The best shape of cluster for the t–J model on the dimerized zigzag ladder at n = 5/6

Spin-½ electrons move on an infinite one-dimensional lattice with sites A and B in each cell, and the operators c are projected so that no site is doubly occupied. Each cell's bonds, with the far end's cell offset in brackets, are of three types:
  α (strong): A–B, with t = 1, J = 0.4
  β (weak): B–A(1), with t = 0.8, J = 0.26
  γ (second neighbours): A–A(1), B–B(1), with t = −0.5, J = 0.1
Each site has four bonds.

  H = Σ_bonds [−t T_ij + J(S_i·S_j − (1/4) n_i n_j)],

with T_ij = Σ_σ (c†_iσ c_jσ + h.c.), n_i = n_i↑ + n_i↓ and S_i the spin at i. There are n = 5/6 electrons per site, or 5/3 per cell, and e is the ground-state energy per site.

Which of these clusters of eight sites gives the highest lower bound on e? Sites are named by position, so B1 is site B of cell 1.
  (a) A0 B0 B1 B2 B3 B4 B5 A6
  (b) B0 A1 B1 B2 A3 A4 A5 A6
  (c) B0 A1 A2 B2 A3 B3 B4 A5
  (d) A0 B0 B1 A2 B2 A3 B3 B4
  (e) B0 A1 B1 A2 B2 A3 A4 A5
  (f) A0 B0 A1 B1 A2 B2 A3 A4
  (g) A0 A1 B1 A2 B2 A3 B3 A4
  (h) B0 A1 B1 A2 B2 A3 B3 A4
  (i) A0 B0 A1 B1 A2 B2 A3 B3

Bounds are rounded outwards (lower ones down, upper ones up). Gaps come from the printed numbers.

Averaging a ground state over the lattice's symmetries keeps its energy and gives equivalent terms equal means. All sites are equivalent. So if a cluster operator h has the same total coefficient, for each type of term, as one cell of H − μ Σ n_i, then 2e − (5/3)μ = ⟨h⟩, which is at least the lowest level λ of h over all sectors of particle number and Sᶻ. Each bound has its own best μ, and a cluster's means refer to a mixture of the lowest states of h with the right density. A cell has one α bond, one β bond and two γ bonds, so with the sites numbered as listed, equal weights are:
cluster | bonds | shape | weight of a bond (α, β, γ) | of a site
(a) | α 12, β 78, γ 23 34 45 56 67 | path | 1, 1, 2/5 | 1/4
(b) | α 23, β 12 45, γ 13 34 56 67 78 | triangle, five dangling sites | 1, 1/2, 2/5 | 1/4
(c) | α 34 56, β 12 45 78, γ 23 35 46 67 | two triangles, four dangling sites | 1/2, 1/3, 1/2 | 1/4
(d) | α 12 45 67, β 34 56, γ 23 35 46 57 78 | three triangles, three dangling sites | 1/3, 1/2, 2/5 | 1/4
(e) | α 23 45, β 12 34 56, γ 13 24 35 46 67 78 | four triangles, two dangling sites | 1/2, 1/3, 1/3 | 1/4
(f) | α 12 34 56, β 23 45 67, γ 13 24 35 46 57 78 | five triangles, one dangling site | 1/3, 1/3, 1/3 | 1/4
(g) | α 23 45 67, β 34 56 78, γ 12 24 35 46 57 68 | five triangles, one dangling site | 1/3, 1/3, 1/3 | 1/4
(h) | α 23 45 67, β 12 34 56 78, γ 13 24 35 46 57 68 | six triangles | 1/3, 1/4, 1/3 | 1/4
(i) | α 12 34 56 78, β 23 45 67, γ 13 24 35 46 57 68 | six triangles | 1/4, 1/3, 1/3 | 1/4

Upper bounds come from trial states. Uncorrelated sites, filled at random, have energy −43/576. A Fermi sea with one fixed spin direction on each site in a tripled cell (a net spin of 0.25 per site, densities that differ by up to 0.32 on equivalent sites) gives e ≤ −0.4250. Matrix-product states of bond dimension 16, 40 and 100 give e ≤ −0.4831, −0.4843 and −0.4845. A gap is the distance from a lower bound to −0.4845, relative to the energy −43/576 + 0.4845 ≈ 0.4098 gained over the uncorrelated sites.

Each bound is at its best μ. N lists the particle numbers in one optimal mixture, with uncertified probabilities.
cluster | equal weights | optimized weights | gap | N | seconds
(a) | −0.7977 | −0.7124 | 56% | 6 (0.33), 7 (0.67) | 0.9
(b) | −0.7513 | −0.5808 | 23% | 6 (0.33), 7 (0.67) | 2
(c) | −0.6379 | −0.5515 | 16% | 6 (0.33), 7 (0.67) | 0.9
(d) | −0.6071 | −0.5192 | 8.5% | 6 (0.33), 7 (0.67) | 3
(e) | −0.5912 | −0.5095 | 6.1% | 6 (0.33), 7 (0.67) | 5
(f) | −0.5538 | −0.5028 | 4.5% | 6 (0.33), 7 (0.67) | 3
(g) | −0.5489 | −0.5036 | 4.7% | 6 (0.33), 7 (0.67) | 4
(h) | −0.5279 | −0.4991 | 3.6% | 6 (0.33), 7 (0.67) | 0.7
(i) | −0.5265 | −0.4992 | 3.6% | 6 (0.33), 7 (0.67) | 0.6

Cluster (h) is best after optimization, while with equal weights (i) is best. Here a cluster with more bonds always gives the better optimized bound. Reweighting helps (b) most, by 0.1705.

The weights of (a), at μ = 1.96, round to
  h = −T_12 − 0.8 T_78 + 0.15 T_23 + 0.23 T_34 + 0.24 T_45 + 0.23 T_56 + 0.15 T_67 + 0.4 S_1·S_2 + 0.26 S_7·S_8 + 0.12 S_2·S_3 + 0.08 S_6·S_7 − 0.1 n_1 n_2 − 0.065 n_7 n_8 − 0.04 n_3 n_4 + 0.02 n_4 n_5 − 0.03 n_5 n_6 − 0.65 n_1 − 0.7 n_2 − 0.28 n_3 − 0.38 n_4 − 0.39 n_5 − 0.3 n_6 − 0.66 n_7 − 0.56 n_8.
With 0, 1, 2, … electrons the lowest levels are about 0.00, −1.68, −3.11, −3.85, −4.35, −4.62, −4.693, −4.691, −4.64. The proved minimum gives e ≥ [−4.6935 + 1.96 × 5/3]/2 ≥ −0.7135. A separate certificate, not shown, has less rounded coefficients, and its own minimum over all particle numbers gives −0.7124.

For (h), at μ = 1.33, h is the sum over rows of the coefficient times the average of the operators.
operators | equal share | mean at equal shares (uncertified) | optimized coefficient, rounded
T_ij on α bonds, total −1:
  T_23, T_67 | 2/3 | 0.36 | −0.59
  T_45 | 1/3 | 0.35 | −0.41
T_ij on β bonds, total −0.8:
  T_12, T_78 | 1/2 | 0.21 | −0.16
  T_34, T_56 | 1/2 | 0.32 | −0.64
T_ij on γ bonds, total 1:
  T_13, T_68 | 1/3 | −0.21 | 0.16
  T_24, T_57 | 1/3 | −0.28 | 0.37
  T_35, T_46 | 1/3 | −0.27 | 0.47
S_i·S_j on α bonds, total 0.4:
  S_2·S_3, S_6·S_7 | 2/3 | −0.25 | 0.23
  S_4·S_5 | 1/3 | −0.24 | 0.17
n_i n_j on α bonds, total −0.1:
  n_2 n_3, n_6 n_7 | 2/3 | 0.61 | −0.33
  n_4 n_5 | 1/3 | 0.59 | 0.23
S_i·S_j on β bonds, total 0.26:
  S_1·S_2, S_7·S_8 | 1/2 | −0.18 | 0.04
  S_3·S_4, S_5·S_6 | 1/2 | 0.07 | 0.22
n_i n_j on β bonds, total −0.065:
  n_1 n_2, n_7 n_8 | 1/2 | 0.75 | 0.25
  n_3 n_4, n_5 n_6 | 1/2 | 0.59 | −0.315
S_i·S_j on γ bonds, total 0.2:
  S_1·S_3, S_6·S_8 | 1/3 | 0.15 | 0.05
  S_2·S_4, S_5·S_7 | 1/3 | 0.02 | 0.08
  S_3·S_5, S_4·S_6 | 1/3 | −0.01 | 0.07
n_i n_j on γ bonds, total −0.05:
  n_1 n_3, n_6 n_8 | 1/3 | 0.72 | 0.23
  n_2 n_4, n_5 n_7 | 1/3 | 0.62 | −0.35
  n_3 n_5, n_4 n_6 | 1/3 | 0.60 | 0.07
n_i, total −2.66:
  n_1, n_8 | 1/4 | 0.93 | −0.51
  n_2, n_7 | 1/4 | 0.82 | −0.2
  n_3, n_6 | 1/4 | 0.79 | −0.71
  n_4, n_5 | 1/4 | 0.79 | −1.24
The levels are about 0.00, −1.07, −1.89, −2.50, −2.91, −3.16, −3.214, −3.216, −3.178. The proved minimum gives e ≥ [−3.2160 + 1.33 × 5/3]/2 ≥ −0.4997. A separate certificate with less rounded coefficients gives −0.4991. Equal weights let ⟨S_3·S_4⟩ exceed ⟨S_1·S_2⟩ by 0.25, and the optimum brings both to about 0.0004.

The gap 0.0146 of (h) splits among the terms of H by the difference of their uncertified means:
term | coefficient per site | mean in the bound | in the best trial state | part of the gap
T_ij on α bonds | −0.5 | 0.2846 | 0.2728 | 0.0059
T_ij on β bonds | −0.4 | 0.2780 | 0.2725 | 0.0022
T_ij on γ bonds | 0.5 | −0.2417 | −0.2127 | 0.0145
S_i·S_j on α bonds | 0.2 | −0.2624 | −0.3245 | −0.0124
S_i·S_j on β bonds | 0.13 | 0.0004 | 0.0109 | 0.0014
S_i·S_j on γ bonds | 0.1 | −0.0032 | 0.0265 | 0.0030
Three smaller terms, not listed, make up −0.0001. These approximate parts add up to 0.0145.

Two shapes can share H, each adding its own λ. Pairing (h) with (i) gives −0.4990, and pairing it with (a), (b), (c), (d), (e), (f) or (g) gains nothing at this precision.

Result: −0.4990 ≤ e ≤ −0.4845, a gap of 3.5%. The lower bound comes from pairing (h) with (i), by a separate certificate that is not shown. The best mean-field energy found, −0.4250, is too high by 0.0595 to 0.0740.

With J set to zero, the optimized bounds become (a) −0.4604, (b) −0.4565, (c) −0.4502, (d) −0.4483, (e) −0.4491, (f) −0.4434, (g) −0.4431, (h) −0.4401 and (i) −0.4397, so now (i) is best.